A one-dimensional mixture of three Bose gases and one Fermi gas with contact repulsion

Spinless particles fill an infinite line, with ħ = 1, total density 1 and pair potentials λc δ(x − x′). We bound the ground-state energy per particle, E, at λ = 0.02, 0.2, 0.5 and 5.

Species | Density | Mass | c with A | c with B | c with C | c with D
A (boson) | 0.7 | 1 | 3 | 1 | 1 | 2
B (boson) | 0.1 | 1 | 1 | 8 | 2 | 2
C (boson) | 0.1 | 1 | 1 | 2 | 3 | 2
D (fermion) | 0.1 | 1 | 2 | 2 | 2 | –

Bounds on E and e(γ) are rounded outwards (lower ones down, upper ones up). Gaps come from the printed numbers.

A Lieb–Liniger gas of density n, inverse mass μ and coupling g has the energy density μn³e(γ)/2, with γ = g/(μn). Here e rises from γ at weak coupling to π²/3, and is enclosed from its integral equation, at the unrounded γ. The lowest state of any symmetry is bosonic, so this is a lower bound for any set of species that share μ and g. Split H into such pieces, where the μ's of those that hold a species add to at most its 1/mass, and the g's of those that hold a pair to at most its λc. The pieces' energies add to a lower bound. Like fermions never meet, so their coupling counts as ∞.

λ | Piece | n | μ | g | γ | e(γ) ≥ | Energy
0.02 | ABCD | 1 | 0.25 | 0.02 | 0.0800 | 0.07081 | 0.008851
0.02 | BCD | 0.3 | 0.073 | 0.02 | 0.913 | 0.5959 | 0.000587
0.02 | AD | 0.8 | 0.21 | 0.02 | 0.119 | 0.1025 | 0.005510
0.02 | A | 0.7 | 0.54 | 0.02 | 0.0529 | 0.04792 | 0.004438
0.02 | B | 0.1 | 0.677 | 0.12 | 1.77 | 0.9684 | 0.000328
0.02 | C | 0.1 | 0.677 | 0.02 | 0.295 | 0.2328 | 0.000079
0.02 | D | 0.1 | 0.467 | ∞ | ∞ | 3.289 | 0.000768
So E ≥ 0.02056.
0.2 | ABCD | 1 | 0.39 | 0.2 | 0.513 | 0.3738 | 0.07289
0.2 | BCD | 0.3 | 0.3 | 0.2 | 2.22 | 1.124 | 0.00455
0.2 | AD | 0.8 | 0.31 | 0.2 | 0.806 | 0.5405 | 0.04289
0.2 | A | 0.7 | 0.3 | 0.2 | 0.952 | 0.6156 | 0.03167
0.2 | B | 0.1 | 0.31 | 1.2 | 38.7 | 2.975 | 0.00046
0.2 | C | 0.1 | 0.31 | 0.2 | 6.45 | 1.977 | 0.00031
So E ≥ 0.1527.
0.5 | ABCD | 1 | 0.4 | 0.5 | 1.25 | 0.7557 | 0.1511
0.5 | BCD | 0.3 | 0.29 | 0.5 | 5.75 | 1.883 | 0.0074
0.5 | AD | 0.8 | 0.308 | 0.5 | 2.03 | 1.060 | 0.0836
0.5 | A | 0.7 | 0.292 | 0.5 | 2.45 | 1.195 | 0.0598
0.5 | B | 0.1 | 0.31 | 3 | 96.8 | 3.158 | 0.0005
0.5 | C | 0.1 | 0.31 | 0.5 | 16.1 | 2.612 | 0.0004
0.5 | D | 0.1 | 0.002 | ∞ | ∞ | 3.289 | 3×10⁻⁶
So E ≥ 0.302.
5 | ABCD | 1 | 0.72 | 5 | 6.94 | 2.036 | 0.7330
5 | AD | 0.8 | 0.28 | 5 | 22.3 | 2.775 | 0.1989
5 | BC | 0.2 | 0.28 | 5 | 89.3 | 3.147 | 0.0035
So E ≥ 0.935. Unused coupling: AA 5, BB 30, BD 5, CC 5, CD 5.

From above, a group of species shares one Lieb–Liniger wavefunction, with μ averaged over its particles and g over its pairs. Groups that overlap are independent, and add the mean field λc n n′ for each two of their species. Separate domains divide the line; n is then the density inside one, and its energy is weighted by its share.

λ | Group | Domain (share) | n | μ | g | γ | e(γ) ≤ | Energy
0.02 | A | 1 (1) | 0.7 | 1 | 0.06 | 0.0857 | 0.07555 | 0.012957
0.02 | B | 1 (1) | 0.1 | 1 | 0.16 | 1.60 | 0.9024 | 0.000451
0.02 | C | 1 (1) | 0.1 | 1 | 0.06 | 0.600 | 0.4259 | 0.000213
0.02 | D | 1 (1) | 0.1 | 1 | ∞ | ∞ | 3.290 | 0.001645
Mean field adds 0.006800, so E ≤ 0.02207.
0.2 | A | 1 (1) | 0.7 | 1 | 0.6 | 0.857 | 0.5673 | 0.09729
0.2 | BC | 1 (1) | 0.2 | 1 | 0.75 | 3.75 | 1.532 | 0.00613
0.2 | D | 1 (1) | 0.1 | 1 | ∞ | ∞ | 3.290 | 0.00165
Mean field adds 0.06400, so E ≤ 0.1691.
0.5 | A | 1 (1) | 0.7 | 1 | 1.5 | 2.14 | 1.099 | 0.1885
0.5 | BC | 1 (1) | 0.2 | 1 | 1.875 | 9.38 | 2.265 | 0.0091
0.5 | D | 1 (1) | 0.1 | 1 | ∞ | ∞ | 3.290 | 0.0016
Mean field adds 0.1600, so E ≤ 0.360.
5 | ABC | 1 (0.89) | 90/89 | 1 | 950/81 | 11.6 | 2.413 | 1.1104
5 | D | 2 (0.11) | 10/11 | 1 | ∞ | ∞ | 3.290 | 0.1360
So E ≤ 1.247.

Method | λ = 0.02 | λ = 0.2 | λ = 0.5 | λ = 5
E ≥, pieces of one species (0.04 s per λ) | 0.01526 | 0.1011 | 0.192 | 0.477
E ≥, pieces of up to two species (0.09 s) | 0.01926 | 0.1367 | 0.266 | 0.701
E ≥, pieces of up to three species (0.2 s) | 0.02051 | 0.1518 | 0.299 | 0.875
E ≥, pieces of up to four species (0.2 s) | 0.02056 | 0.1527 | 0.302 | 0.935
E ≤, all independent | 0.02207 | 0.1692 | 0.363 | 2.178
E ≤, one group | 1.64494 | 1.6450 | 1.645 | 1.645
E ≤, all apart | 0.05202 | 0.2825 | 0.520 | 1.337
E ≤, best grouping | 0.02207 | 0.1691 | 0.360 | 1.247
best gap/upper bound | 6.8% | 9.7% | 16% | 25%